Cutting a 10-site piece of the triangular lattice into fragments: lower bounds in the Hubbard model

The sites, with one orbital each, lie on a triangular grid:

 1   2   3   4
   5       6   7
 8   9      10

The 14 nearest-neighbour bonds are 1–2–3–4, 6–7, 8–9, 1–5, 2–5, 3–6, 4–6, 4–7, 5–8, 5–9, 6–10 and 7–10. The Hamiltonian is H = −Σ tᵢⱼhᵢⱼ + U Σ nᵢ↑nᵢ↓, where hᵢⱼ = Σσ (c†ᵢσ cⱼσ + h.c.) hops along a bond. The hopping tᵢⱼ is 2 on 5–8 and 5–9, and 1 on the other bonds, with U = 4.

We bound E₀, the lowest energy of this finite lattice model with 10 electrons, using interacting pieces of at most six sites.

Bounds are rounded outwards (lower ones down, upper ones up, after a tiny safety margin that can shift even round values), unless marked “about”. Gaps and percentages come from the printed numbers.

From above, the best determinant found, with Sᶻ = 1, gives −7.140 and a Lanczos vector of spin 1 over 63,504 determinants gives E₀ ≤ −8.250, with a hopping energy of −13.2. For a lower bound, put xᵢ = nᵢ − 1 and qᵢ = xᵢ²/2. Since Σxᵢ = 0, the on-site terms equal 4Σqᵢ, and any multiple μΣxᵢ can be subtracted. If H is cut into pieces, E₀ is at least the sum of their lowest eigenvalues, each taken over all electron numbers N and spins S (Anderson's bound).

Start with the bonds. Each term is shared equally among those of the 14 pieces that contain it. Here μ = 0. Like pieces share a row.

piece | how many | N, S | energy ≥
−h₁₂ + 2q₁ + (4/3)q₂ | 2 | 2, 0 | −1.33334
−h₁₅ + 2q₁ + q₅ | 2 | 2, 0 | −1.38601
−h₂₃ + (4/3)(q₂ + q₃) | 3 | 2, 0 | −1.44152
−h₂₅ + (4/3)q₂ + q₅ | 4 | 2, 0 | −1.50001
−2h₅₈ + q₅ + 2q₈ | 2 | 2, 0 | −3.31971
−h₈₉ + 2(q₈ + q₉) | 1 | 2, 0 | −1.23607

So E₀ ≥ −2×1.33334 − 2×1.38601 − 3×1.44152 − 4×1.50001 − 2×3.31971 − 1.23607 = −23.63879. The pieces' ground states disagree: ⟨q₈⟩ is 0.138 in {8, 9} but 0.204 in {5, 8} (the symmetry-averaged trial state has 0.116). Moving a little of a term to the piece where it contributes the higher energy raises the sum.

The next table tunes the shares, then adds a free-electron piece that spans the whole graph (its minimum is −Σ|one-electron levels|), and then lets overlapping pieces trade terms Sᵢ·Sⱼ, xᵢxⱼ and longer hops that cancel in the sum. Each entry has its own tuned μ. A piece that lies inside a larger one is dropped.

pieces | how many | sites in each | equal | tuned | free piece | trades | gap/hopping energy | seconds
bonds | 14 | 2 | −23.639 | −23.527 | −13.940 | −13.940 | 43% | 1.3
stars (a site and its neighbours) | 4 | 4–5 | −9.886 | −8.701 | −8.701 | −8.666 | 3.2% | 1.3
connected triples | 18 | 3 | −14.374 | −11.042 | −10.602 | −10.434 | 17% | 3.0
connected sets of four | 20 | 4 | −13.232 | −9.301 | −9.298 | −9.094 | 6.4% | 9.1
bonds with all their neighbours | 3 | 6 | −9.412 | −8.352 | −8.352 | −8.317 | 0.51% | 11

For the bonds with all their neighbours, the three steps remove 91%, 0% and 3% of the equal shares' gap. Without the free piece, the tuned bonds do worse than simply dropping U, which gives about −16.23.

Here is a whole certificate on the bonds with all their neighbours, with the shares from the column “tuned” rounded. Here μ = 0.23. A piece's slack is its mean in the trial state less its bound.

piece | copies | N, S | energy ≥ | slack
−0.01(h₁₂ + h₂₃) + 0.03(q₁ + q₂) + 0.02q₃ | 1 | 3, 1/2 | −0.016 | 0.005
−0.99h₁₂ − (h₁₅ + h₂₅ + h₈₉) − 0.53h₂₃ − 2(h₅₈ + h₅₉) + 3.97q₁ + 3.94q₂ − 0.14q₃ + 4(q₅ + q₈ + q₉) − 0.23(x₁ + x₅ + x₈ + x₉) − 0.28x₂ + 0.04x₃ | 1 | 7, 1/2 | −5.176 | 0.042
−0.46h₂₃ − (h₃₄ + h₃₆ + h₄₆ + h₄₇ + h₆₇ + h₆,₁₀ + h₇,₁₀) + 0.03q₂ + 4.12q₃ + 4(q₄ + q₆ + q₇ + q₁₀) + 0.05x₂ − 0.27x₃ − 0.23(x₄ + x₆ + x₇ + x₁₀) | 1 | 6, 0 | −3.167 | 0.062

So E₀ ≥ −0.016 − 5.176 − 3.167 = −8.359. The slacks add up to 0.109, which is this certificate's gap, and 57% of that lies in the piece on {2, 3, 4, 6, 7, 10}. The best entry in the table of all the cuts gives −8.317 ≤ E₀ ≤ −8.250.